Casimir inequalities for a spin-(½, 3/2) Heisenberg strip with two sites, one triangle and one square per cell

Each cell n ∈ ℤ has spins aₙ and bₙ of lengths ½ and 3/2 (ħ = 1), and

H = Σₙ [aₙ·bₙ + bₙ·aₙ₊₁ + aₙ·aₙ₊₁ + bₙ·bₙ₊₂].

Bound the ground-state energy per cell, e, in exact rationals by adding angular momenta.

Bounds are rounded outwards (lower ones down, upper ones up), but a fraction's decimal after ≈ is rounded to the nearest. The gap and percentages come from the printed bounds, and the one after “at most” is rounded up.

Averaged over n, let x = ⟨aₙ·bₙ + bₙ·aₙ₊₁⟩/2, y = ⟨aₙ·aₙ₊₁⟩ and z = ⟨bₙ·bₙ₊₂⟩, so that e = 2x + y + z. A block here is two groups of spins, with one coupling inside each and one between them. The pairs in a group of total length A add up to [A(A + 1) − Σs(s + 1)]/2, and groups of lengths A ≥ B have a scalar product in [−B(A + 1), AB]. A block's lowest level, averaged over its images under the lattice's symmetries, is a linear inequality on the means, and a linear program combines these.

Single bonds give x ≥ −5/4, y ≥ −3/4 and z ≥ −15/4, so e ≥ −5/2 − 3/4 − 15/4 = −7.

Blocks of three spins:
- a₂·(b₁ + b₂) ≥ −½×(3 + 1), so x ≥ −1 (the last optimum had −5/4).
- With a₁ + a₂ of length 0 or 1, 2 b₁·(a₁ + a₂) + 5 a₁·a₂ is at least 0 − 15/4 = −15/4 or −5 + 5/4 = −15/4, so 4x + 5y ≥ −15/4 (was −35/4).
- b₃·(b₁ + b₅) ≥ −3/2×(3 + 1), so z ≥ −3 (was −15/4).
Then e = (6/5)x + (1/5)(4x + 5y) + z ≥ −6/5 − 3/4 − 3 = −99/20 = −4.95. An optimal point is x = −1, y = 1/20, z = −3.

Blocks of four spins:
- b₃·(b₁ + a₃ + b₅) ≥ −3/2×(7/2 + 1), so x + 2z ≥ −27/4 (was −7).
Then e = (7/10)x + (1/5)(4x + 5y) + (1/2)(x + 2z) ≥ −7/10 − 3/4 − 27/8 = −193/40 = −4.825. An optimal point is x = −1, y = 1/20, z = −23/8.

Blocks of five spins:
- b₃·(b₁ + a₃ + a₄ + b₅) ≥ −3/2×(4 + 1), so x + z ≥ −15/4 (was −31/8).
Then e = (1/5)x + (1/5)(4x + 5y) + (x + z) ≥ −1/5 − 3/4 − 15/4 = −47/10 = −4.7. An optimal point is x = −1, y = 1/20, z = −11/4. Such blocks of six gain nothing in x, y and z alone.

Bring in the uncoupled p = ⟨aₙ·bₙ₊₁ + bₙ·aₙ₊₂⟩/2, q = ⟨aₙ·bₙ₊₂ + bₙ·aₙ₊₃⟩/2 and r = ⟨bₙ·bₙ₊₄⟩, which must cancel in the end:
- With b₁ + a₃ + a₄ + b₅ of length 0, 1, 2, 3 or 4, 8 b₃·(b₁ + a₃ + a₄ + b₅) + 3 (b₁·a₃ + b₁·a₄ + b₁·b₅ + a₃·a₄ + a₃·b₅ + a₄·b₅) is at least −27/2, −61/2, −81/2, −87/2 or −87/2, so 16x + 3y + 16z + 6p + 6q + 3r ≥ −87/2.
- With a₂ + b₂ of length 1 or 2, −4 a₁·(a₂ + b₂) + a₂·b₂ is at least −2 − 5/4 = −13/4 or −4 + 3/4 = −13/4, so x − 4y − 4p ≥ −13/4.
- With a₁ + a₂ of length 0 or 1, −2 b₃·(a₁ + a₂) + 3 a₁·a₂ is at least 0 − 9/4 = −9/4 or −3 + 3/4 = −9/4, so 3y − 2p − 2q ≥ −9/4.
- With b₁ + a₃ of length 1 or 2, −4 b₅·(b₁ + a₃) + 3 b₁·a₃ is at least −6 − 15/4 = −39/4 or −12 + 9/4 = −39/4, so 3p − 4q − 4r ≥ −39/4.
Then e = (59/256)x + (11/64)(4x + 5y) + (1/16)(16x + 3y + 16z + 6p + 6q + 3r) + (21/256)(x − 4y − 4p) + (3/32)(3y − 2p − 2q) + (3/64)(3p − 4q − 4r) ≥ −59/256 − 165/256 − 87/32 − 273/1024 − 27/128 − 117/256 = −4637/1024 ≈ −4.5283.

Bring in the uncoupled t = ⟨bₙ·bₙ₊₁⟩, which must cancel in the end:
- With a₁ + b₁ + b₂ of length ½, 3/2, 5/2 or 7/2, 5 a₂·(a₁ + b₁ + b₂) + a₁·b₁ + a₁·b₂ + b₁·b₂ is at least −15/4 − 15/4 = −15/2, −25/4 − 9/4 = −17/2, −35/4 + 1/4 = −17/2 or −45/4 + 15/4 = −15/2, so 11x + 5y + p + t ≥ −17/2.
- With a₁ + b₁ + b₃ of length ½, 3/2, 5/2 or 7/2, −b₂·(a₁ + b₁ + b₃) + a₁·b₁ + a₁·b₃ + b₁·b₃ is at least −3/4 − 15/4 = −9/2, −9/4 − 9/4 = −9/2, −15/4 + 1/4 = −7/2 or −21/4 + 15/4 = −3/2, so x + z − p + q − 2t ≥ −9/2.
- With b₁ + b₂ of length 0, 1, 2 or 3, 6 a₂·(b₁ + b₂) + b₁·b₂ is at least 0 − 15/4 = −15/4, −6 − 11/4 = −35/4, −9 − 3/4 = −39/4 or −12 + 9/4 = −39/4, so 12x + t ≥ −39/4.
- b₁·b₅ ≤ 3/2×3/2, so r ≤ 9/4.
Then e = (623/10424)(16x + 3y + 16z + 6p + 6q + 3r) + (65/1303)(11x + 5y + p + t) + (57/1303)(x + z − p + q − 2t) + (49/1303)(12x + t) + (1985/10424)(3y − 2p − 2q) + (7/1303)(3p − 4q − 4r) − (1645/10424)r ≥ −54201/20848 − 1105/2606 − 513/2606 − 1911/5212 − 17865/41696 − 273/5212 − 14805/41696 = −11527/2606 ≈ −4.4233.

All two-group blocks of up to six among nine consecutive spins (ordered a₁, b₁, a₂, …), with 12 unknowns, give e ≥ −4.3998 from 9 inequalities, a separate certificate that is not printed. The uncoupled p, q, r and t were picked with hindsight, by trying subsets of the means in this program's certificate.

From above, take products of blocks in which two groups at full length are coupled to their least total spin. The projection theorem gives the moments, and a bond between blocks has their product. Periods of 1, 2, 3 and 4 cells were searched.
- Single spins, repeated every four cells: point a₁, a₂, b₃, b₄ up and b₁, b₂, a₃, a₄ down. Then x = (−6×3/4 + 2×3/4)/8 = −3/8, y = (2×1/4 − 2×1/4)/4 = 0 and z = −9/4, so e ≤ −3.
- Pairs, repeated every four cells: couple b₂ with a₂ to total spin 1, pointing up, so that ⟨a₂·b₂⟩ = −5/4, ⟨bᶻ₂⟩ = 5/4 and ⟨aᶻ₂⟩ = −1/4; likewise b₄ with a₄, pointing down; point a₁, b₃ up and b₁, a₃ down. Then x = (−2×3/4 − 2×5/4 + 2×3/8 − 2×5/8)/8 = −9/16, y = (−2×1/8 + 2×1/8)/4 = 0 and z = (−2×9/4 − 2×25/16)/4 = −61/32, so e ≤ −97/32 ≈ −3.0313.
- Up to four spins, repeated every four cells: couple a₁ + b₁ + b₂ (spin 7/2) with a₂ to total spin 3, pointing up, so that, for example, ⟨a₁·a₂⟩ = −9/28, ⟨b₁·a₂⟩ = −27/28, ⟨aᶻ₁⟩ = 27/56, ⟨bᶻ₁⟩ = 81/56 and ⟨aᶻ₂⟩ = −3/8; likewise a₃ + b₃ + b₄ with a₄, pointing down. Then x = (2×3/4 − 4×27/28 − 2×2187/3136)/8 = −5883/12544, y = (−2×9/28 + 2×81/448)/4 = −9/128 and z = −6561/3136, so e ≤ −1389/448 ≈ −3.1004.

Numerically, weighted clusters of 9 spins certify e ≥ −4.734 (0.3 s for the best cluster tried), and a matrix-product state of bond dimension 32 certifies e ≤ −3.998 (1 s). The gap between the rational bounds −4.3998 (from all two-group blocks) and −1389/448 is 1.30, about 33% of |e| ≈ 3.998. By the numerical bounds, the rational lower bound's own error is at most 31% of that gap.

The matrix-product state has x = −0.678, y = −0.017, z = −2.625, p = 0.486, q = 0.479, r = 1.856 and t = 0.022 (uncertified). Its excess over −11527/2606, which includes its own error, is the sum of each inequality's slack times its multiplier:

inequality | slack | multiplier | product
16x + 3y + 16z + 6p + 6q + 3r ≥ −87/2 | 1.959 | 623/10424 | 0.117
11x + 5y + p + t ≥ −17/2 | 1.465 | 65/1303 | 0.073
x + z − p + q − 2t ≥ −9/2 | 1.146 | 57/1303 | 0.050
12x + t ≥ −39/4 | 1.636 | 49/1303 | 0.062
3y − 2p − 2q ≥ −9/4 | 0.269 | 1985/10424 | 0.051
3p − 4q − 4r ≥ −39/4 | 1.868 | 7/1303 | 0.010
r ≤ 9/4 | 0.394 | 1645/10424 | 0.062

These products, from the rounded means, add up to 0.425.

With coupling J on the z bonds, e = 2x + y + Jz. Leaving out the uncoupled pairs, the inequalities above give:

J | optimal x, y, z | e ≥
0 to 6/5 | −1, 1/20, −11/4 | −39/20 − (11/4)J
6/5 to 4 | −3/4, −3/20, −3 | −33/20 − 3J